Boundary terms in a cluster bound for the spinless model with two repulsions on the square-octagon lattice at n = 1/2

Spinless fermions move on an infinite two-dimensional lattice with sites A, B, C and D in each cell. Each cell's bonds, with the far end's cell offset in brackets, are of three types:
  α (in squares): A–B, A–D, B–C, C–D, with t = 1, V = 3
  β (between squares): A–C(1,0), B–D(0,1), with t = 1, V = 3
  γ (farther pairs): A–C, B–D, with t = 0, V = 2.25
Each site has four bonds.

  H = Σ_bonds [−t T_ij + V q_i q_j],

with T_ij = c†_i c_j + h.c. and q_i = n_i − ½. There are n = 1/2 fermions per site, or 2 per cell, and e is the ground-state energy per site.

Take the cluster A01 B10 A11 B11 C11 D11 D12, with sites numbered 1 to 7 in that order. Sites are named by position, so B10 is site B of cell (1,0). Which equalities between the means of equivalent operators raise its lower bound on e most, starting from equal weights?

Bounds are rounded outwards (lower ones down, upper ones up). Gaps and percentages come from the printed numbers.

Averaging a ground state over the lattice's symmetries keeps its energy and gives equivalent terms equal means. All sites are equivalent. So if a cluster operator h has the same total coefficient, for each type of term, as one cell of H, then 4e = ⟨h⟩, which is at least the lowest level λ of h over all sectors of particle number. Particle–hole symmetry makes a chemical potential unnecessary. A cluster's means refer to the lowest state of h, or to a mixture if there are several. The cluster has the bonds α 34 36 45 56, β 15 26 47, γ 35 46. Equal weights give
  h = −(T_34 + T_36 + T_45 + T_56) − (2/3)(T_15 + T_26 + T_47) + 3(q_3 q_4 + q_3 q_6 + q_4 q_5 + q_5 q_6) + 2(q_1 q_5 + q_2 q_6 + q_4 q_7) + 2.25(q_3 q_5 + q_4 q_6),
and e ≥ −1.3097. The largest sector has 35 states. Some of the means that should agree are (uncertified)
  T_34 0.505, T_45 0.299;
  q_3 q_4 −0.139, q_4 q_5 −0.103;
  T_15 0.754, T_26 0.592;
  q_1 q_5 −0.214, q_2 q_6 −0.176.

Upper bounds come from trial states. Uncorrelated sites, filled at random, have energy 0. A Hartree–Fock state in a doubled cell (densities that differ by up to 0.75 on equivalent sites) gives e ≤ −1.1681. Separate strips holding 15/16 of the bonds, in matrix-product states of bond dimension 50, give e ≤ −1.1001. A gap is the distance from a lower bound to −1.1681, relative to the energy 1.1681 gained over the uncorrelated sites.

If operators F and G are equivalent in the lattice, a multiple of F − G may be added to h, and the best one forces ⟨F⟩ = ⟨G⟩. Below, operators are averaged over the permutations generated by (2 7)(4 6). For the five types of operator whose means disagree most, among simple ones on up to three orbitals, imposing just the most violated relation gives
  T_34 − T_45, with mean 0.206: e ≥ −1.2953;
  T_15 − T_26, with mean 0.162: e ≥ −1.2979;
  T_24 − T_13, with mean 0.081: e ≥ −1.3079;
  q_5 T_46 − q_3 T_46, with mean 0.077: e ≥ −1.3041;
  q_2 q_6 − q_1 q_5, with mean 0.038: e ≥ −1.2947.
Each step below makes such trials and keeps the best, reoptimizing all coefficients. An arrow is a translation, and ~ another symmetry.
step | F | G | their sites | ⟨F⟩, ⟨G⟩ before | both after | lower bound | its rise as a share of the starting gap
1 | q_2 q_6 | q_1 q_5 | B10 D11 ~ A01 C11 | −0.176, −0.214 | −0.189 | −1.2947 | 11%
2 | T_15 | T_26 | A01 C11 ~ B10 D11 | 0.687, 0.589 | 0.597 | −1.2897 | 3.5%
3 | q_3 q_5 | q_4 q_6 | A11 C11 ~ B11 D11 | 0.082, 0.061 | 0.063 | −1.2866 | 2.2%
4 | q_3 T_14 | q_4 T_25 | A11 A01 B11 ~ B11 B10 C11 | 0.072, 0.042 | 0.042 | −1.2856 | 0.7%
5 | q_4 T_16 | q_3 T_25 | B11 A01 D11 ~ A11 B10 C11 | 0.00004, −0.012 | −0.005 | −1.2848 | 0.6%
6 | q_4 q_5 | q_3 q_4 | B11 C11 ~ A11 B11 | −0.121, −0.129 | −0.121 | −1.2838 | 0.7%
7 | q_1 T_35 | q_2 T_46 | A01 A11 C11 ~ B10 B11 D11 | 0.088, 0.079 | 0.079 | −1.2836 | 0.1%

At step 2 the largest mismatch, 0.153 between T_24 and T_13, would have gained 0.0022, against 0.0050 for the one kept. Steps 4, 5 and 7 bring in operators that h did not contain. Rounded to three decimals, the final certificate adds to h
  2.151(q_2 q_6 − q_1 q_5) + 0.354(T_15 − T_26) + 0.143(q_3 q_5 − q_4 q_6) − 0.02(q_3 T_14 − q_4 T_25) + 0.649(q_4 T_16 − q_3 T_25) + 1.309(q_4 q_5 − q_3 q_4) + 0.165(q_1 T_35 − q_2 T_46).
With 0, 1, 2, … fermions the lowest levels are about 5.62, −1.47, −5.097, −5.134, −5.134, −5.097, −1.47, 5.62. The proved minimum gives e ≥ −5.1342/4 ≥ −1.2836.

Optimizing the weights of H's terms imposes 5 relations and gives −1.2863. Whole families add to that:
family | more relations | lower bound | share of that gap closed
+ q_k T_ij | 14 | −1.2836 | 2.3%
+ q_i q_j | 3 | −1.2837 | 2.2%
+ T_ij | 1 | −1.2848 | 1.3%
+ the families on up to two orbitals together | 4 | −1.2836 | 2.3%
+ the families on up to three orbitals together | 18 | −1.2836 | 2.3%
The single families' largest mismatches at the optimized weights are q_1 T_35 0.140 against q_2 T_46 0.081; q_2 q_4 −0.084 against q_1 q_3 −0.109; T_24 −0.136 against T_13 −0.297.
The last row took <0.1 s from a warm start, and the seven chosen relations reach 100% of its gain over their starting point.

The gap 0.1155 of the best bound splits among the terms of H by the difference of their uncertified means:
term | coefficient per site | mean in the bound | in the best trial state | part of the gap
T_ij on α bonds | −1 | 0.388 | 0.350 | 0.038
q_i q_j on α bonds | 3 | −0.122 | −0.170 | −0.144
T_ij on β bonds | −0.5 | 0.619 | 0.390 | 0.115
q_i q_j on β bonds | 1.5 | −0.188 | −0.177 | 0.017
q_i q_j on γ bonds | 1.125 | 0.054 | 0.134 | 0.090

Result: −1.2836 ≤ e ≤ −1.1681, a gap of 9.9%. The lower bound comes from step 7, as worked above.